Casimir inequalities for a spin-½ Heisenberg strip with one site, two triangles and two squares per cell

Each site n ∈ ℤ has a spin Sₙ of length ½ (ħ = 1), and

H = Σₙ [Sₙ·Sₙ₊₁ + 2 (Sₙ·Sₙ₊₂ + Sₙ·Sₙ₊₄)].

Bound the ground-state energy per site, e, in exact rationals by adding angular momenta.

Bounds and percentage ranges are rounded outwards (lower ends down, upper ends up), but a fraction's decimal after ≈ is rounded to the nearest. The gap and percentages come from the printed bounds.

Averaged over n, let x = ⟨Sₙ·Sₙ₊₁⟩, y = ⟨Sₙ·Sₙ₊₂⟩ and z = ⟨Sₙ·Sₙ₊₄⟩, so that e = x + 2y + 2z. A block here is two groups of spins, with one coupling inside each and one between them. The pairs in a group of total length A add up to [A(A + 1) − Σs(s + 1)]/2, and groups of lengths A ≥ B have a scalar product in [−B(A + 1), AB]. A block's lowest level is a linear inequality on the means, and a linear program combines these.

Single bonds give x ≥ −3/4, y ≥ −3/4 and z ≥ −3/4, so e ≥ −3/4 − 3/2 − 3/2 = −15/4 = −3.75.

Blocks of three spins:
- (S₁ + S₂ + S₃)² ≥ 3/4 (spin ½ or more) puts its three pairs' sum at or above (3/4 − 3×3/4)/2, so 2x + y ≥ −3/4 (the last optimum had −9/4).
- (S₁ + S₃ + S₅)² ≥ 3/4 (spin ½ or more) puts its three pairs' sum at or above (3/4 − 3×3/4)/2, so 2y + z ≥ −3/4 (was −9/4).
- S₅·(S₁ + S₉) ≥ −½×(1 + 1), so z ≥ −1/2 (was −3/4).
Then e = (1/2)(2x + y) + (3/4)(2y + z) + (5/4)z ≥ −3/8 − 9/16 − 5/8 = −25/16 = −1.5625. An optimal point is x = −5/16, y = −1/8, z = −1/2.

Blocks of four spins:
- S₅·(S₁ + S₄ + S₉) ≥ −½×(3/2 + 1), so x + 2z ≥ −5/4 (was −21/16).
Then e = (2/9)(2x + y) + (5/9)(x + 2z) + (8/9)(2y + z) ≥ −1/6 − 25/36 − 2/3 = −55/36 ≈ −1.5278. An optimal point is x = −11/36, y = −5/36, z = −17/36.

Blocks of five spins:
- With S₃ + S₅ of length 0 or 1, 2 (S₃ + S₅)·(S₁ + S₄ + S₇) + 5 S₃·S₅ is at least 0 − 15/4 = −15/4 or −5 + 5/4 = −15/4, so 4x + 9y + 4z ≥ −15/4 (was −157/36).
Then e = (2/9)(4x + 9y + 4z) + (1/9)(x + 2z) + (8/9)z ≥ −5/6 − 5/36 − 4/9 = −17/12 ≈ −1.4167. An optimal point is x = −1/4, y = −1/12, z = −1/2. Such blocks of six gain nothing in x, y and z alone.

Bring in the uncoupled p = ⟨Sₙ·Sₙ₊₃⟩, q = ⟨Sₙ·Sₙ₊₅⟩, r = ⟨Sₙ·Sₙ₊₆⟩ and t = ⟨Sₙ·Sₙ₊₈⟩, which must cancel in the end:
- With S₁ + S₃ + S₄ + S₇ + S₉ of length ½, 3/2 or 5/2, 5 S₅·(S₁ + S₃ + S₄ + S₇ + S₉) + S₁·S₃ + S₁·S₄ + S₁·S₇ + S₁·S₉ + S₃·S₄ + S₃·S₇ + S₃·S₉ + S₄·S₇ + S₄·S₉ + S₇·S₉ is at least −15/4 − 3/2 = −21/4, −25/4 + 0 = −25/4 or −35/4 + 5/2 = −25/4, so 6x + 12y + 11z + 2p + q + 2r + t ≥ −25/4.
- With S₁ + S₄ + S₆ + S₉ of length 0, 1 or 2, 4 S₅·(S₁ + S₄ + S₆ + S₉) + S₁·S₄ + S₁·S₆ + S₁·S₉ + S₄·S₆ + S₄·S₉ + S₆·S₉ is at least 0 − 3/2 = −3/2, −4 − 1/2 = −9/2 or −6 + 3/2 = −9/2, so 8x + y + 8z + 2p + 2q + t ≥ −9/2.
- With S₁ + S₂ + S₄ of length ½ or 3/2, −3 S₇·(S₁ + S₂ + S₄) + S₁·S₂ + S₁·S₄ + S₂·S₄ is at least −3/4 − 3/4 = −3/2 or −9/4 + 3/4 = −3/2, so x + y − 2p − 3q − 3r ≥ −3/2.
- With S₁ + S₃ + S₇ + S₉ of length 0, 1 or 2, 4 S₅·(S₁ + S₃ + S₇ + S₉) + S₁·S₃ + S₁·S₇ + S₁·S₉ + S₃·S₇ + S₃·S₉ + S₇·S₉ is at least 0 − 3/2 = −3/2, −4 − 1/2 = −9/2 or −6 + 3/2 = −9/2, so 10y + 9z + 2r + t ≥ −9/2.
- With S₁ + S₃ of length 0 or 1, −2 S₆·(S₁ + S₃) + S₁·S₃ is at least 0 − 3/4 = −3/4 or −1 + 1/4 = −3/4, so y − 2p − 2q ≥ −3/4.
- With S₁ + S₃ of length 0 or 1, −2 S₉·(S₁ + S₃) + S₁·S₃ is at least 0 − 3/4 = −3/4 or −1 + 1/4 = −3/4, so y − 2r − 2t ≥ −3/4.
- With S₁ + S₇ of length 0 or 1, −2 S₄·(S₁ + S₇) + S₁·S₇ is at least 0 − 3/4 = −3/4 or −1 + 1/4 = −3/4, so −4p + r ≥ −3/4.
Then e = (757/7957)(6x + 12y + 11z + 2p + q + 2r + t) + (378/7957)(8x + y + 8z + 2p + 2q + t) + (391/7957)(x + y − 2p − 3q − 3r) + (507/7957)(10y + 9z + 2r + t) + (170/7957)(y − 2p − 2q) + (821/7957)(y − 2r − 2t) + (287/7957)(−4p + r) ≥ −18925/31828 − 1701/7957 − 1173/15914 − 4563/15914 − 255/15914 − 2463/31828 − 861/31828 = −41035/31828 ≈ −1.2893.

All two-group blocks of up to six among nine consecutive spins, with 8 unknowns, stay at −41035/31828. The uncoupled p, q, r and t were picked with hindsight, by trying subsets of the means in this program's certificate.

From above, take products of blocks in which two groups at full length are coupled to their least total spin. The projection theorem gives the moments, and a bond between blocks has their product. Periods of 1, 2, 3, 4 and 6 sites were searched.
- Single spins, repeated every three sites: point S₁, S₃ up and S₂ down. Then x = (−2×1/4 + 1/4)/3 = −1/12, y = (1/4 − 2×1/4)/3 = −1/12 and z = (−2×1/4 + 1/4)/3 = −1/12, so e ≤ −5/12 ≈ −0.4167.
- Pairs, repeated every four sites: couple S₁ with S₃ to a singlet, so that ⟨S₁·S₃⟩ = −3/4; likewise S₂ with S₄. Then x = 0, y = (−2×3/4 + 2×0)/4 = −3/8 and z = 0, so e ≤ −3/4 = −0.75.
- Up to four spins: nothing lower was found.

Numerically, weighted clusters of 13 spins certify e ≥ −1.149 (4 s), and a matrix-product state of bond dimension 32 certifies e ≤ −1.045 (1 s). The gap between the rational bounds −41035/31828 and −3/4 is 0.539, about 52% of |e| ≈ 1.045. By the numerical bounds, the rational lower bound's own error is 26 to 46% of that gap.

The matrix-product state has x = −0.172, y = −0.087, z = −0.350, p = 0.162, q = 0.063, r = 0.094 and t = 0.116 (uncertified). Its excess over −41035/31828, which includes its own error, is the sum of each inequality's slack times its multiplier:

inequality | slack | multiplier | product
6x + 12y + 11z + 2p + q + 2r + t ≥ −25/4 | 1.015 | 757/7957 | 0.097
8x + y + 8z + 2p + 2q + t ≥ −9/2 | 0.803 | 378/7957 | 0.038
x + y − 2p − 3q − 3r ≥ −3/2 | 0.446 | 391/7957 | 0.022
10y + 9z + 2r + t ≥ −9/2 | 0.784 | 507/7957 | 0.050
y − 2p − 2q ≥ −3/4 | 0.213 | 170/7957 | 0.005
y − 2r − 2t ≥ −3/4 | 0.243 | 821/7957 | 0.025
−4p + r ≥ −3/4 | 0.196 | 287/7957 | 0.007

These products, from the rounded means, add up to 0.244.

With coupling J on the y and z bonds, e = x + Jy + Jz. Keep to coupled pairs. Other blocks then matter too:
- S₂·(S₁ + S₃) ≥ −½×(1 + 1), so x ≥ −1/2.
- With S₁ + S₅ of length 0 or 1, −2 S₃·(S₁ + S₅) + S₁·S₅ is at least 0 − 3/4 = −3/4 or −1 + 1/4 = −3/4, so −4y + z ≥ −3/4.
- S₅·(S₁ + S₄ + S₆ + S₉) ≥ −½×(2 + 1), so x + z ≥ −3/4.

J | optimal x, y, z | e ≥
0 to 1/10 | −1/2, 1/4, 1/4 | −1/2 + (1/2)J
1/10 to 1/3 | −3/7, 3/28, −9/28 | −3/7 − (3/14)J
1/3 to 1 | −1/3, −1/12, −5/12 | −1/3 − (1/2)J
1 to 9/4 | −1/4, −1/12, −1/2 | −1/4 − (7/12)J
9/4 to 4 | −5/32, −1/8, −1/2 | −5/32 − (5/8)J